N-representability conditions along a potential curve: starting from 6 electrons in 6 orbitals of the triplet [CH]CCC

We compare three geometries.
A. The triplet C₄H₈ (SMILES [CH]CCC, with its heavy atoms numbered from the left). Bond lengths in Å: C3–C4 1.52; C4–H11 1.09.
B. The triplet C₄H₈, with its C3–C4 bond stretched from 1.52 to 2.15 Å. Bond lengths in Å: C4–H11 1.09.
C. The triplet C₄H₈, with its C3–C4 bond stretched from 1.52 to 3.15 Å. Bond lengths in Å: C4–H11 1.09.

We keep 6 electrons in 6 atom-centred combinations of ROHF/6-31G* orbitals of the triplet, and freeze the other 26. They are 1 = sp(C4→H11), 2 = s(H11), 3 = sp(C3→C4), 4 = sp(C4→C3), 5 = sp(C1), 6 = p(C1).

H = Σ h_pq E_pq + ½ Σ (pq|rs)(E_pq E_rs − δ_qr E_ps), where E_pq = a_p†a_q + b_p†b_q, and a and b annihilate up and down electrons. Our bounds are for this finite model, defined by these rounded integrals, with h_pq = h_qp, (pq|rs) = (qp|rs) = (rs|pq) and all others zero. Repulsion integrals under 3 were replaced by their mean field. All energies are in millihartree. H leaves out the nuclear repulsion and the frozen electrons' energy, which change with the geometry, so only the gaps can be compared between geometries. Each integral is given at A/B/C.
h11 = −2167/−2007/−1869, h22 = −1715/−1628/−1541, h33 = −1948/−1632/−1341, h44 = −2192/−1933/−1702, h55 = −1466/−1424/−1370, h66 = −1431/−1377/−1323, h12 = −415/−424/−430, h13 = −39/−17/2, h14 = −136/−113/−71, h15 = 13/4/0, h16 = 11/2/−1, h23 = −36/−17/−6, h24 = −66/−15/17, h25 = −3/−2/−1, h26 = 3/1/0, h34 = −462/−151/−24, h35 = −25/−29/−30, h36 = −29/−31/−31, h45 = 4/1/1, h46 = 3/5/2, h56 = 0/1/1
(11|11) = 794/796/799, (11|22) = 494/496/496, (11|33) = 371/276/191, (11|44) = 641/589/551, (11|55) = 129/113/95, (11|66) = 136/118/98, (22|22) = 814/817/817, (22|33) = 261/210/158, (22|44) = 373/358/346, (22|55) = 109/98/84, (22|66) = 114/102/87, (33|33) = 804/673/587, (33|44) = 495/350/232, (33|55) = 186/185/186, (33|66) = 203/201/201, (44|44) = 787/654/566, (44|55) = 144/127/106, (44|66) = 152/133/110, (55|55) = 596/597/597, (55|66) = 499/499/498, (66|66) = 546/545/545
(12|12) = 15/14/14, (13|13) = 4/0/0, (14|14) = 64/58/53, (24|24) = 6/6/7, (34|34) = 15/10/7, (56|56) = 42/42/42
(11|12) = 3/7/8, (11|13) = 15/4/0, (11|14) = 31/18/9, (11|24) = 8/0/0, (11|34) = −6/−18/−20, (11|36) = −3/0/0, (11|45) = −3/0/0, (22|12) = 26/25/24, (22|13) = 11/4/0, (22|14) = 25/10/0, (22|23) = 0/−6/−7, (22|24) = −17/−25/−28, (22|34) = 0/−5/−6, (22|36) = −3/0/0, (33|12) = −7/−3/0, (33|13) = −20/−5/0, (33|14) = 21/19/11, (33|23) = −6/0/0, (33|24) = 13/11/7, (33|26) = −3/0/0, (33|34) = 20/−5/−14, (33|36) = −8/−6/−6, (33|45) = 0/0/3, (33|46) = 0/0/3, (44|12) = −22/−15/−10, (44|14) = 26/27/20, (44|23) = −3/0/0, (44|24) = 19/16/13, (44|34) = 21/−3/−11, (44|36) = −3/−3/0, (44|45) = −4/0/0, (55|13) = −5/0/0, (55|24) = 3/3/0, (55|34) = 0/0/−3, (55|46) = 3/0/0, (66|13) = −5/0/0, (66|24) = 3/3/0, (66|34) = 0/−3/−4, (66|46) = 3/0/0
(12|14) = 7/3/0, (12|24) = 0/−3/−3, (13|14) = −3/−5/−5, (14|24) = −5/0/0, (14|34) = 5/3/0

We want one set of conditions that bounds the energy E of the lowest triplet well at all three geometries. Which are needed where? The variational 2-RDM (two-electron reduced density matrix) lower bound, or bootstrap, is a semidefinite program. Its unknowns are the one- and two-body moments (expectation values), and it minimizes ⟨H⟩ under conditions that the true state meets. The moments that it finds, the minimizer, need not be those of any state. They can be taken real, and averaged over spin rotations. For an open shell, averaging over rotations makes the program smaller but the bound weaker. We start with the sum rules ⟨N⟩ = 6, ⟨E_pq N⟩ = 6⟨E_pq⟩ and ⟨S²⟩ = 2, and with ⟨O†O⟩ ≥ 0 for every O that removes two electrons (the P condition), adds two (Q) or moves one (G). At each step we try further conditions, going on to larger ones, up to a limit, if none gains much. We shortlist them by their results, and from that list keep the cheapest that lowers the largest gap at least nine tenths as much as the best.

For orbital 1, say, α1 = a1†a1, β1 = b1†b1, α1′ = 1 − α1, n1 = E11, q1 = n1 − 1, S1 is its spin, and s1 projects on single occupation. Numbers are computed in floating point unless they are called proved. Proved bounds are rounded outwards. Unproved energies and gains can be off by 1 in their last digit, as we round them so that they add up. Working uses the printed numbers, an expectation value given without working uses the unrounded moments, and a 0 may be a small number rounded.

The upper bounds come from trial states. Their main configurations are given as the number of electrons in each orbital, with their weights rounded down.
At A, the lowest triplet eigenvector is at −8139.377, with 111111 33.9%, 201111 14.6%, 110211 12.4%, 112011 11.7%, 021111 9.3%, 202011 5.7%.
At B, the lowest triplet eigenvector is at −7155.135, with 111111 40.2%, 201111 17.8%, 021111 10.8%, 110211 9.2%, 112011 8.0%, 202011 4.3%.
At C, the lowest triplet eigenvector is at −6529.091, with 111111 50.6%, 201111 22.5%, 021111 13.5%, 110211 3.2%, 112011 2.6%, 202011 1.5%.

Step 1. P, Q and G leave gaps of 1.146, 1.821 and 4.974.

We look at A. We show a few of the moments, rounded, in units of 10⁻⁴. We mostly pick ones that differ a lot from the trial state's, or that a test below depends on.
moment | meaning | trial state | minimizer
S1·S4 | spin correlation of sp(C4→H11) and sp(C4→C3) | 91 | 116
S1·S5 | spin correlation of sp(C4→H11) and sp(C1) | −3 | 21
S1·S6 | spin correlation of sp(C4→H11) and p(C1) | −2 | 18
S3·S4 | spin correlation of sp(C3→C4) and sp(C4→C3) | −4346 | −4368
S3·S6 | spin correlation of sp(C3→C4) and p(C1) | −29 | −85
E63 | an electron from sp(C3→C4) to p(C1) | 522 | 548
E41² | a pair from sp(C4→H11) to sp(C4→C3) | −64 | −112
Against the trial state, the minimizer changes the terms of H that move no electrons by −1.78. Among the others, it saves most on moving a pair from sp(C4→H11) to sp(C4→C3) (−0.31), then an electron from sp(C3→C4) to p(C1) (−0.21).

To find the numbered tests, we scan thousands of simple inequalities at the minimizer, and pick a few that it breaks, favouring short ones with a large estimated gain.

Erdahl's T1 condition is ⟨O†O + OO†⟩ ≥ 0 for any sum O of products of three annihilators. The three-body terms cancel.
(1) This tests the amplitude for moving an electron from sp(C1) to p(C1) with the T1 operators u = a3a4a6 and v = a3a4a5, writing (u,v) for ⟨u†v + vu†⟩.
(u,u) = ⟨α3α4α6 + α3′α4′α6′⟩ = ⟨¼ + ¼ q3q4 + ¼ q3q6 + ¼ q4q6 + ⅓ S3·S4 + ⅓ S3·S6 + ⅓ S4·S6⟩ = 2500 + ¼(−4131) + ¼(−17) + ¼(−13) + ⅓(−4368) + ⅓(−85) + ⅓(50) ≈ −7.9, which is already impossible
(v,v) = ⟨α3α4α5 + α3′α4′α5′⟩ = ⟨¼ + ¼ q3q4 + ¼ q3q5 + ¼ q4q5 + ⅓ S3·S4 + ⅓ S3·S5 + ⅓ S4·S5⟩ = 2500 + ¼(−4131) + ¼(−7) + ¼(−3) + ⅓(−4368) + ⅓(−26) + ⅓(18) ≈ 6.1
(u,v) = ⟨−a6†a5 + a6†a5α3 + a6†a5α4⟩ = ⟨−⅙ E65 + ⅙ E65q3 + ⅙ E65q4 − ⅙ E35E63 − ⅙ E45E64⟩ = −⅙(3) + ⅙(−10) + ⅙(−6) − ⅙(82) − ⅙(−17) = −14
For O = 2u + v, (O,O) = 4(−7.9) + 6.1 + 4(−14) = −81.5, which is impossible. The trial state gives 14.5.

We look at B.
moment | meaning | trial state | minimizer
S3·S5 | spin correlation of sp(C3→C4) and sp(C1) | −121 | −269
S3·S6 | spin correlation of sp(C3→C4) and p(C1) | −152 | −379
E53 | an electron from sp(C3→C4) to sp(C1) | 581 | 657
E63 | an electron from sp(C3→C4) to p(C1) | 798 | 903
E35E63 | electrons from sp(C1) to sp(C3→C4) and from sp(C3→C4) to p(C1) | 134 | 414
Against the trial state, the minimizer changes the terms of H that move no electrons by −2.58. Among the others, it saves most on moving an electron from sp(C3→C4) to p(C1) (−0.78), then an electron from sp(C3→C4) to sp(C1) (−0.45), then a pair from sp(C4→H11) to sp(C4→C3) (−0.39).

(2) This tests the amplitude for moving an electron from sp(C1) to p(C1) with the T1 operators u = a3a4a6 and v = a3a4a5.
(u,u) = ⟨α3α4α6 + α3′α4′α6′⟩ = ⟨¼ + ¼ q3q4 + ¼ q3q6 + ¼ q4q6 + ⅓ S3·S4 + ⅓ S3·S6 + ⅓ S4·S6⟩ = 2500 + ¼(−2957) + ¼(−46) + ¼(−26) + ⅓(−5170) + ⅓(−379) + ⅓(285) ≈ −11.9, which is already impossible
(v,v) = ⟨α3α4α5 + α3′α4′α5′⟩ = ⟨¼ + ¼ q3q4 + ¼ q3q5 + ¼ q4q5 + ⅓ S3·S4 + ⅓ S3·S5 + ⅓ S4·S5⟩ = 2500 + ¼(−2957) + ¼(−21) + ¼(−14) + ⅓(−5170) + ⅓(−269) + ⅓(276) = 31
(u,v) = ⟨−a6†a5 + a6†a5α3 + a6†a5α4⟩ = ⟨−⅙ E65 + ⅙ E65q3 + ⅙ E65q4 − ⅙ E35E63 − ⅙ E45E64⟩ = −⅙(−7) + ⅙(−31) + ⅙(−18) − ⅙(414) − ⅙(36) = −82
For O = 3u + 2v, (O,O) = 9(−11.9) + 4(31) + 12(−82) ≈ −967, which is impossible. The trial state gives 80.

We look at C.
moment | meaning | trial state | minimizer
S1·S5 | spin correlation of sp(C4→H11) and sp(C1) | 42 | 137
S3·S5 | spin correlation of sp(C3→C4) and sp(C1) | −1473 | −2230
S3·S6 | spin correlation of sp(C3→C4) and p(C1) | −1579 | −2601
E63 | an electron from sp(C3→C4) to p(C1) | 1517 | 2067
E35E63 | electrons from sp(C1) to sp(C3→C4) and from sp(C3→C4) to p(C1) | 800 | 2527
Against the trial state, the minimizer changes the terms of H that move no electrons by −4.60. Among the others, it saves most on moving an electron from sp(C3→C4) to p(C1) (−3.75), then an electron from sp(C3→C4) to sp(C1) (−2.71).

(3) This tests the amplitude for moving an electron from sp(C1) to p(C1) with the T1 operators u = a3a5b5, v = a3a4b5 and w = b3a5a6.
(u,u) = ⟨α3α5β5 + α3′α5′β5′⟩ = ⟨½ − ½ s5 + ½ q3q5⟩ = 40
(v,v) = ⟨α3α4β5 + α3′α4′β5′⟩ = ⟨¼ + ¼ q3q4 + ¼ q3q5 + ¼ q4q5 + ⅓ S3·S4 − ⅓ S3·S5 − ⅓ S4·S5⟩ = 476
(w,w) = ⟨β3α5α6 + β3′α5′α6′⟩ = ⟨¼ + ¼ q3q5 + ¼ q3q6 + ¼ q5q6 − ⅓ S3·S5 − ⅓ S3·S6 + ⅓ S5·S6⟩ = 4843
(u,v) = ⟨−a5†a4 + a5†a4α3 + a5†a4β5⟩ = ⟨−⅓ E54 + ½ E54n5 + ⅙ E54q3 − ⅙ E34E53⟩ = −155
(u,w) = ⟨−a6†b3†b5a3⟩ = ⟨−⅙ E65 − ⅙ E65q3 − ⅓ E35E63⟩ = −821
(v,w) = 0
For O = 9u + 2v + w, (O,O) = 81(40) + 4(476) + 4843 + 36(−155) + 18(−821) + 4(0) = −10371, which is impossible. The trial state gives 1959. Mixing in 10371/12330 ≈ 84% of the trial state would repair it, so alone it can close at most that much of the gap.

(4) An odd number of electrons in sp(C1) leaves a net spin. With Y = q5 and T = 2 S1 + 2 S2 − S5, Y + 2Tz is odd, so its square is at least 1, and averaging over rotations gives 3Y² + 4T² ≥ 3.
⟨Y²⟩ = ⟨1 − s5⟩ = 10000 − 9834 = 166
⟨T²⟩ = ⟨3 s1 + 3 s2 + ¾ s5 + 8 S1·S2 − 4 S1·S5 − 4 S2·S5⟩ = 3(5840) + 3(5858) + ¾(9834) + 8(−4375) − 4(137) − 4(−47) = 7109.5
⟨3Y² + 4T² − 3⟩ = 3(166) + 4(7109.5) − 30000 = −1064, which is impossible. The trial state gives 615. So alone it can close at most 1064/1679 ≈ 63% of the gap.

T2 is like T1, but for products of a creator followed by two annihilators. Braces limit O to some orbitals. Three sets in braces give the orbitals for each of O's three factors. Doublet or quartet limits O to that spin. We can ask that a few orbitals have a positive reduced density matrix, with only the electron numbers and spins that the other orbitals can complete. Its higher moments are new unknowns, shared with any other condition on those orbitals.
A condition's cost is its number of Lagrange multipliers: one for an equation or inequality, and r(r + 1)/2 for each spin block with r rows, which makes 2034 for P, Q and G. Its gain is the rise in the bound when we add it and solve again.
To search for good orbitals for a type of condition, we estimate the gains of many choices at one geometry, solve with up to three of the most promising, and list the best at that geometry. Other candidates may just take the orbitals of a numbered test. In all we solve with 18 conditions, and list 11.
condition | cost | gain at A | gain at B | gain at C | largest gap
(3) alone | 1 | 0.000 | 0.000 | 0.670 | 4.304
(4) alone | 1 | 0.001 | 0.003 | 0.009 | 4.965
(1) with any coefficients | 3 | 0.019 | 0.109 | 0.615 | 4.359
T1 on {3}{4}{5,6} | 13 | 0.019 | 0.112 | 1.084 | 3.890
quartet T2 on {1,2,4} | 45 | 0.011 | 0.250 | 0.803 | 4.171
(4) for every choice of orbitals | 60 | 0.002 | 0.009 | 0.019 | 4.955
density matrix of {1,2,3} | 103 | 0.202 | 0.554 | 0.516 | 4.458
density matrix of {1,2,4} | 103 | 0.184 | 0.660 | 1.469 | 3.505
density matrices of {1,2,3} and {1,2,4} | 206 | 0.367 | 0.756 | 1.472 | 3.502
T2 on {4,5,6}†{3}{4,5,6} | 216 | 0.019 | 0.139 | 1.900 | 3.074
T1 on {3,4,5,6} | 220 | 0.045 | 0.293 | 2.455 | 2.519
We keep T1 on {3,4,5,6}, and the gaps become 1.101, 1.528 and 2.519.

Step 2. The largest gap is at C.
moment | meaning | trial state | minimizer
S1·S2 | spin correlation of sp(C4→H11) and s(H11) | −4344 | −4387
S1·S5 | spin correlation of sp(C4→H11) and sp(C1) | 42 | 113
S3·S5 | spin correlation of sp(C3→C4) and sp(C1) | −1473 | −1759
S3·S6 | spin correlation of sp(C3→C4) and p(C1) | −1579 | −1875
E63 | an electron from sp(C3→C4) to p(C1) | 1517 | 1627

(5) An odd number of electrons in sp(C4→H11), s(H11) and sp(C1) leaves a net spin. With Y = q1 + q2 + q5 and T = S1 + S2 − S5, Y + 2Tz is odd, so 3Y² + 4T² ≥ 3.
⟨Y²⟩ = ⟨3 − s1 − s2 − s5 + 2 q1q2 + 2 q1q5 + 2 q2q5⟩ = 30000 − 5857 − 5876 − 9867 + 2(−4118) + 2(4) + 2(−7) = 158
⟨T²⟩ = ⟨¾ s1 + ¾ s2 + ¾ s5 + 2 S1·S2 − 2 S1·S5 − 2 S2·S5⟩ = ¾(5857) + ¾(5876) + ¾(9867) + 2(−4387) − 2(113) − 2(−6) = 7212
⟨3Y² + 4T² − 3⟩ = 3(158) + 4(7212) − 30000 = −678, which is impossible. The trial state gives 233.

We solve with 14 conditions, and list 7.
condition | cost | gain at A | gain at B | gain at C | largest gap
density matrix of {1,2} | 15 | 0.000 | 0.000 | 0.000 | 2.519
quartet T2 on {1,2,4} | 45 | 0.013 | 0.251 | 0.650 | 1.869
quartet T1 on {1,3,4,5,6} | 55 | 0.029 | 0.012 | 0.011 | 2.508
(5) for every choice of orbitals | 60 | 0.000 | 0.000 | 0.259 | 2.260
density matrix of {1,2,5} | 103 | 0.003 | 0.002 | 0.154 | 2.365
density matrices of {1,2,4} and {1,2,5} | 206 | 0.245 | 0.711 | 1.464 | 1.055
quartet T1 | 210 | 0.107 | 0.085 | 0.038 | 2.481
We keep the density matrices of {1,2,4} and {1,2,5}, and the gaps become 0.856, 0.817 and 1.055.

Step 3. The largest gap is at C.
moment | meaning | trial state | minimizer
S1·S6 | spin correlation of sp(C4→H11) and p(C1) | 43 | 70
S2·S6 | spin correlation of s(H11) and p(C1) | −35 | 33
S3·S6 | spin correlation of sp(C3→C4) and p(C1) | −1579 | −1722
E43 | an electron from sp(C3→C4) to sp(C4→C3) | 5860 | 5882
E63 | an electron from sp(C3→C4) to p(C1) | 1517 | 1578

(6) This tests the spins and occupations of sp(C4→H11), s(H11) and p(C1) with the T1 operators u = a1a2b6, v = a1b2a6 and w = b1a2a6.
(u,u) = ⟨α1α2β6 + α1′α2′β6′⟩ = ⟨¼ + ¼ q1q2 + ¼ q1q6 + ¼ q2q6 + ⅓ S1·S2 − ⅓ S1·S6 − ⅓ S2·S6⟩ = −20, which is already impossible
(v,v) = ⟨α1β2α6 + α1′β2′α6′⟩ = ⟨¼ + ¼ q1q2 + ¼ q1q6 + ¼ q2q6 − ⅓ S1·S2 + ⅓ S1·S6 − ⅓ S2·S6⟩ = 2930
(w,w) = ⟨β1α2α6 + β1′α2′α6′⟩ = ⟨¼ + ¼ q1q2 + ¼ q1q6 + ¼ q2q6 − ⅓ S1·S2 − ⅓ S1·S6 + ⅓ S2·S6⟩ = 2905
(u,v) = ⟨−a2†b6†b2a6⟩ = ⟨⅔ S2·S6⟩ = 22
(u,w) = ⟨−a1†b6†b1a6⟩ = ⟨⅔ S1·S6⟩ = 47
(v,w) = ⟨−a1†b2†b1a2⟩ = ⟨⅔ S1·S2⟩ = −2904
For O = 2u − v − w, (O,O) = 4(−20) + 2930 + 2905 − 4(22) − 4(47) + 2(−2904) = −329, which is impossible. The trial state gives 42.

T2′ extends T2 by letting each of its two squares add its own single annihilators, on any of the same orbitals, to O.
We solve with 26 conditions, and list 12.
condition | cost | gain at A | gain at B | gain at C | largest gap
T1 on {1}{2}{6} | 4 | 0.001 | 0.004 | 0.144 | 0.911
(6) with any coefficients | 6 | 0.001 | 0.004 | 0.144 | 0.911
T2 on {6}†{1}{2,3,4} | 27 | 0.004 | 0.007 | 0.155 | 0.900
quartet T2 on {1,2,3} | 45 | 0.000 | 0.000 | 0.000 | 1.055
density matrix of {1,2,3} | 103 | 0.166 | 0.062 | 0.060 | 0.995
density matrix of {1,2,6} | 103 | 0.031 | 0.025 | 0.161 | 0.894
quartet T1 | 210 | 0.124 | 0.098 | 0.144 | 0.911
T1 on {1,2,3,6} | 220 | 0.050 | 0.037 | 0.204 | 0.851
T2′ on {1,2,6}†{1,3}{2,3} | 480 | 0.046 | 0.018 | 0.192 | 0.863
T2′ on {1,2,6} | 606 | 0.014 | 0.011 | 0.149 | 0.906
T1 on {1,2,3,4,6} | 875 | 0.404 | 0.268 | 0.537 | 0.549
T2′ on {2,4,6}†{1,2}{1,2,3,4} | 1201 | 0.032 | 0.069 | 0.303 | 0.824
We keep T1 on {1,2,3,4,6}, and the gaps become 0.452, 0.549 and 0.518.

The non-parallelity error, the largest gap less the smallest, has gone from 3.828 to 0.097. For comparison, P, Q and G would leave 0.090, 0.182 and 0.245 with all of T1 at a cost of 2695, or 0.008, 0.023 and 0.080 with all of T2′ at a cost of 30201.

For the member of the multiplet with Sz = S, which S₊ annihilates, instead of the average over rotations, P, Q and G alone would cost 5772 and leave an energy gap of 0.914 at A, 1.277 at B and 1.601 at C.

For the conditions that we kept, the Lagrange multipliers write H as a constant plus terms with nonnegative expectation values (a sum-of-squares certificate, too long to print). Rounding them and the trial states, checking in exact arithmetic and rounding the result outwards proves −8139.829 ≤ E(A) ≤ −8139.376, −7155.684 ≤ E(B) ≤ −7155.135 and −6529.610 ≤ E(C) ≤ −6529.091.
Evaluating the certificate in the trial state shows where the remaining gap at B is, rounded so as to add up: 0.013 in P, 0.020 in Q, 0.305 in G, 0.057 in T1 on {3,4,5,6}, 0.050 in the density matrices of {1,2,4} and {1,2,5} and 0.104 in T1 on {1,2,3,4,6}.